Matching powers in a factorization for a sech-type well on the line

(a) A particle on the line has H = −d²/dx² + V with V = (5/4) sech²x + 2 sech⁴x − 7 sech⁶x − sech⁸x − sech¹⁰x (ħ²/2m = 1). E₀ is its lowest energy. Choose the factorization so as to cancel as much of V as possible. Does it give E₀ exactly?
(b) As in (a), with V = (15/4) sech²x + (1/4) sech⁴x − (29/4) sech⁶x − 2 sech⁸x − sech¹⁰x.
(c) As in (a), with V = (45/4) sech²x − 2 sech⁴x − 11 sech⁶x − 5 sech⁸x − sech¹⁰x.

Bounds are rounded outwards (lower ones down, upper ones up). Percentages come from the rounded numbers as printed.

(a) The ground state has no node, so work among even states. Put y = sech²x ∈ (0, 1], so that y′ = −2y tanh x, tanh²x = 1 − y and V = 5y/4 + 2y² − 7y³ − y⁴ − y⁵.

For real W(x), integrating ‖ψ′ + Wψ‖² by parts gives H = A†A + U, with A = d/dx + W and U = V + W′ − W². As A†A ≥ 0, E₀ ≥ inf U, and a number lies under U if the difference can be written with no negative term. Take W = (k + by + ay²) tanh x, and cancel the coefficients in U of
  y⁵: a² − 1 = 0, take a = 1
  y⁴: −a² + 2ab − 1 = 2b − 2 = 0, so b = 1
  y³: −2ab + 2ak + b² + 5a − 7 = 2k − 3 = 0, so k = 3/2

With W = (3/2 + y + y²) tanh x,
  W′ = −y/2 − y² + 5y³ and W² = 9/4 + 3y/4 + y² − 2y³ − y⁴ − y⁵
  U = −9/4
is constant. A annihilates χ = exp(−∫W), and W → 3/2 as x → ∞, so χ is normalizable. So E₀ = −9/4 exactly.

For comparison: take ψ = φ = (sech x)^(5/2), so that ψ′/φ = −(5/2) tanh x. Averaging over the normalized φ², ⟨yⁿ⁺¹⟩/⟨yⁿ⟩ = (2n + 5)/(2(n + 3)), so ⟨y⟩ = 5/6, ⟨y²⟩ = 35/48, ⟨y³⟩ = 21/32, ⟨y⁴⟩ = 77/128 and ⟨y⁵⟩ = 143/256. Then
  kinetic = ⟨25/4 − 25y/4⟩ = 25/4 − 125/24 = 25/24
  potential = ⟨5y/4 + 2y² − 7y³ − y⁴ − y⁵⟩ = 25/24 + 35/24 − 147/32 − 77/128 − 143/256 = −833/256
and E₀ ≤ 25/24 − 833/256 = −1699/768 < −2.212. That is too high by 1.7% of the binding energy.

(b) Put y = sech²x ∈ (0, 1], so that y′ = −2y tanh x, tanh²x = 1 − y and V = 15y/4 + y²/4 − 29y³/4 − 2y⁴ − y⁵.

Take W = (k + by + ay²) tanh x, and cancel the coefficients in U of
  y⁵: a² − 1 = 0, take a = 1
  y⁴: −a² + 2ab − 2 = 2b − 3 = 0, so b = 3/2
  y³: −2ab + 2ak + b² + 5a − 29/4 = 2k − 3 = 0, so k = 3/2

With W = (3/2 + 3y/2 + y²) tanh x,
  W′ = −3y/2 + y²/2 + 5y³ and W² = 9/4 + 9y/4 + 3y²/4 − 9y³/4 − 2y⁴ − y⁵
  U = −9/4
is constant. A annihilates χ = exp(−∫W), and W → 3/2 as x → ∞, so χ is normalizable. So E₀ = −9/4 exactly.

For comparison: take ψ = φ = sech³x, so that ψ′/φ = −3 tanh x. Averaging over the normalized φ², ⟨yⁿ⁺¹⟩/⟨yⁿ⟩ = 2(n + 3)/(2n + 7), so ⟨y⟩ = 6/7, ⟨y²⟩ = 16/21, ⟨y³⟩ = 160/231, ⟨y⁴⟩ = 640/1001 and ⟨y⁵⟩ = 256/429. Then
  kinetic = ⟨9 − 9y⟩ = 9 − 54/7 = 9/7
  potential = ⟨15y/4 + y²/4 − 29y³/4 − 2y⁴ − y⁵⟩ = 45/14 + 4/21 − 1160/231 − 1280/1001 − 256/429 = −20975/6006
and E₀ ≤ 9/7 − 20975/6006 = −13253/6006 < −2.2066. That is too high by 1.9% of the binding energy.

(c) Put y = sech²x ∈ (0, 1], so that y′ = −2y tanh x, tanh²x = 1 − y and V = 45y/4 − 2y² − 11y³ − 5y⁴ − y⁵.

Take W = (k + by + ay²) tanh x, and cancel the coefficients in U of
  y⁵: a² − 1 = 0, take a = 1
  y⁴: −a² + 2ab − 5 = 2b − 6 = 0, so b = 3
  y³: −2ab + 2ak + b² + 5a − 11 = 2k − 3 = 0, so k = 3/2

With W = (3/2 + 3y + y²) tanh x,
  W′ = −9y/2 + 5y² + 5y³ and W² = 9/4 + 27y/4 + 3y² − 6y³ − 5y⁴ − y⁵
  U = −9/4
is constant. A annihilates χ = exp(−∫W), and W → 3/2 as x → ∞, so χ is normalizable. So E₀ = −9/4 exactly.

For comparison: take ψ = φ = sech⁴x, so that ψ′/φ = −4 tanh x. Averaging over the normalized φ², ⟨yⁿ⁺¹⟩/⟨yⁿ⟩ = 2(n + 4)/(2n + 9), so ⟨y⟩ = 8/9, ⟨y²⟩ = 80/99, ⟨y³⟩ = 320/429, ⟨y⁴⟩ = 896/1287 and ⟨y⁵⟩ = 14336/21879. Then
  kinetic = ⟨16 − 16y⟩ = 16 − 128/9 = 16/9
  potential = ⟨45y/4 − 2y² − 11y³ − 5y⁴ − y⁵⟩ = 10 − 160/99 − 320/39 − 4480/1287 − 14336/21879 = −28862/7293
and E₀ ≤ 16/9 − 28862/7293 < −2.1797. That is too high by 3.1% of the binding energy.